The number of promoted electrons in triplet PBr from energy bounds alone

PBr has a bond of 2.20 Å, with z pointing from P to Br. Ĥ is the Coulomb Hamiltonian of 12 electrons (38 more are frozen) in 8 orbitals: 10σ² 11σ² 12σ² 5π⁴ 6π² of Hartree–Fock (ROHF) in cc-pVTZ, and the virtual combination closest to the STO-3G space. Its rounded integrals define a finite-basis problem, not the continuum one. Energies are in mEh, with totals counted from E(ROHF) = −2913.208 Eh. The spin-averaged Fock levels are 10σ −1038 (86% on Br), 11σ −734 (74% on P), 12σ −467 (54% on Br), 5π −451 (95% on Br), 6π −165 (95% on P) and 13σ 217 (66% on P). Percentages are uncertified weights of orbitals on atoms and, below, of vectors in excitations i → a of the ROHF determinant (only the largest are listed).

ψ is the lowest of 96 ³A₂ states (in C₂v), and A is the number of promoted electrons, the total occupation of the orbitals that ROHF leaves empty. Operators are projected on these states. Enclose ⟨A⟩ in ψ from the concavity of the lowest energy of Ĥ + λA, using a sharp floor under the second level and these trial states, found anew at each λ in fixed orbitals: Ritz vectors in the Hartree–Fock determinant's Krylov spaces. Bounds are rounded outwards. Widths are taken from the printed bounds; other table entries, intermediate steps and diagnostics use unrounded values.

As exceptions, the worked example's bounds on ⟨A⟩, its δ, each λ* and ratios quoted in the text come from the printed numbers. The Ritz bound U is rounded up, and Temple's L down.

The ROHF value is 0. A's spectrum lies between A₋ = 0 and A₊ = 2. With ψ as a trial state, the lowest ³A₂ level of Ĥ + λA obeys E₀(λ) ≤ E₀(0) + λ⟨A⟩. So ⟨A⟩ is enclosed by a Ritz bound U ≥ E₀(0) and Temple's L = E − σ²/(β − E) ≤ E₀(±λ), where E and σ are a trial state's mean energy and spread. β is the second level (at λ = 0, 90% 5π → 6π) rounded down, and is proved by an untimed Cholesky factorization after lifting the lowest state. λ is in mEh.

Krylov 4 (4 functions) has U = −19.51. At λ = 200, L = −14.784 − 13.876²/(210 + 14.784) ≈ −15.65, so ⟨A⟩ ≥ (−15.65 + 19.51)/200 ≈ 0.019. At λ = −100, L = −23.424 − 20.703²/(182 + 23.424) ≈ −25.52, so ⟨A⟩ ≤ (−19.51 + 25.52)/100 ≈ 0.061.
λ | E | σ | β | L | ⟨A⟩
−500 | −150.94 | 193 | −417 | none | –
−200 | −29.61 | 28.0 | 134 | −34.42 | ≤ 0.075
−100 | −23.42 | 20.7 | 182 | −25.52 | ≤ 0.061
−50 | −21.27 | 18.7 | 189 | −22.94 | ≤ 0.069
−20 | −20.18 | 17.8 | 192 | −21.67 | ≤ 0.108
0 | −19.51 | 17.2 | 194 | −20.91 | –
50 | −18.05 | 16.1 | 199 | −19.25 | ≥ 0.005
100 | −16.80 | 15.3 | 203 | −17.86 | ≥ 0.016
200 | −14.78 | 13.9 | 210 | −15.65 | ≥ 0.019
500 | −10.96 | 11.2 | 223 | −11.50 | ≥ 0.016
1000 | −7.73 | 9.76 | 234 | −8.12 | ≥ 0.011

Summed over excited states, the uncertified curvature −E₀″(0) is χ = 2×0.0685²/707 (48% 12σ 5π → 6π 13σ) + 2×0.0698²/748 (50% 11σ → 13σ) + 2×0.108²/882 (42% 12σ² → 13σ²) + 2×0.0876²/1053 (67% 11σ 12σ → 13σ²) + … ≈ 0.000121. If the uncertainty δ = U − L(0) = 1.40 and χ stayed constant, ±λ would give a width of 2δ/λ + χλ, which is least, 0.037, at λ* = √(2.80/0.000121) ≈ 150. Of the actual 0.042, rounding aside, about 46% comes from the errors of L, 40% from curvature and the rest from the error of U. Upper bounds E cannot replace L: doing so at λ = ±10 would claim [0.03145, 0.03260], and miss the true 0.03288.

For each trial space, trying round λ in a range set by λ*, the excitation gap and A's spread, and with the width in units of 0.0329, the distance from ROHF's 0 to the uncertified true 0.0329:
trial | dimension | ms each | δ | λ* | best λ tried | lower | upper | width
ROHF | 1 | <0.1 | 100 | 1300 | 2000, −200 | A₋ | 0.76 | 23
Krylov 2 | 2 | 0.2 | 15 | 500 | 1000, −200 | 0.00 | 0.21 | 6.4
Krylov 4 | 4 | 0.3 | 1.4 | 150 | 200, −100 | 0.019 | 0.061 | 1.3
Krylov 6 | 6 | 0.4 | 0.36 | 77 | 100, −50 | 0.024 | 0.044 | 0.61
Krylov 8 | 8 | 0.5 | 0.040 | 26 | ±20 | 0.0297 | 0.0362 | 0.20
Krylov 12 | 12 | 0.7 | 0.00029 | 2.2 | ±2 | 0.03261 | 0.03315 | 0.016

From Krylov 4 to Krylov 12, δ shrinks 4800-fold and the width 78-fold. The largest changes of occupation from ROHF are 11σ −0.007, 12σ −0.024, 5π −0.010, 6π +0.010 and 13σ +0.033 (uncertified).

Varying P–Br, with new orbitals but λ kept near its best value above, Krylov 12 gives:
P–Br | ROHF value | β − U | δ | λ | lower | upper
1.90 Å | 0 | 259 | 2.0×10⁻⁵ | ±1 | 0.019037 | 0.019127
2.20 Å | 0 | 214 | 0.00029 | ±2 | 0.03261 | 0.03315
2.60 Å | 0 | 167 | 0.0018 | ±2 | 0.0680 | 0.0707
3.00 Å | 0 | 127 | 0.019 | ±5 | 0.132 | 0.148
3.50 Å | 0 | 91 | 0.15 | ±10 | 0.258 | 0.331

So ⟨A⟩ rises at each step from 1.90 Å to 3.50 Å.